A Delsarte–Yudin test of the harmonic frame {0, 1, 2, 4, 7} modulo 11 as a ground state of 1/r on ℂP⁴

N = 11 pure states of a system with 5 levels act as classical particles. Unit vectors x and y have the distance r = √(1 − |⟨x,y⟩|²). The energy E sums 1/r over all 55 pairs, and E₀ is its minimum. The candidate is the states with amplitudes ω^(ja)/√5, where ω = exp(2πi/11), a runs over 0, 1, 2, 4, 7, and j = 0, …, 10.

Bounds are rounded outwards (lower ones down, upper ones up).

Among the a, the differences 1, 2, …, 5 modulo 11 occur 2, 2, 2, 2, 2 times. So |Σ ω^(ja)|² = 3, 3, 3, 3, 3 for j = 1, …, 5, and dividing by 25 gives the squared overlaps.

With t = |⟨x,y⟩|², a pair has f(t) = 1/(1 − t)^(1/2). The zonal polynomials of ℂP⁴ are P₁ = (5t − 1)/4, P₂ = (21t² − 12t + 1)/10, P₃ = (84t³ − 84t² + 21t − 1)/20, … Decimals are calculated from unrounded values, and then rounded.
t | partners n | f | P₁ | P₂ | P₃
3/25 | 10 | 1.0660036 | −1/10 | −43/3125 | 3559/156250
So E/N = ½ Σ n f = 5.330018. The candidate's structure factors S_k = 1 + Σ n P_k are S₁ = 0, S₂ = 539/625, S₃ = 19184/15625, so it's a 1-design. Any configuration's S_k are sums of squares, and for h = Σ c_k P_k,
2E/N = 11c₀ − h(1) + Σ n (f − h) + Σ_(k≥1) c_k S_k.
A bound needs h ≤ f and c₁, c₂, … ≥ 0.

Equality needs h to touch f at the candidate's value of t, tangentially. That takes degree 1, which the design's strength covers. At t = 3/25, f = 1.0660036 and f′ = 0.60568385, so the tangent is h = 1.1144583 + 0.48454708 P₁. The slack f − h = (t − 3/25)² f⁽²⁾(ξ)/2 is nonnegative, like every derivative of f.

Hence E₀/N ≥ (11c₀ − h(1))/2 ≈ (11 × 1.1144583 − 1.5990054)/2. Both slack sums vanish exactly on the candidate, so it is a ground state, and 5.330017 ≤ E₀/N ≤ 5.330018. Newton's products have no negative coefficient on P₁, P₂, …, so the proof works for every f with nonnegative derivatives: the candidate is universally optimal in Cohn and Kumar's sense.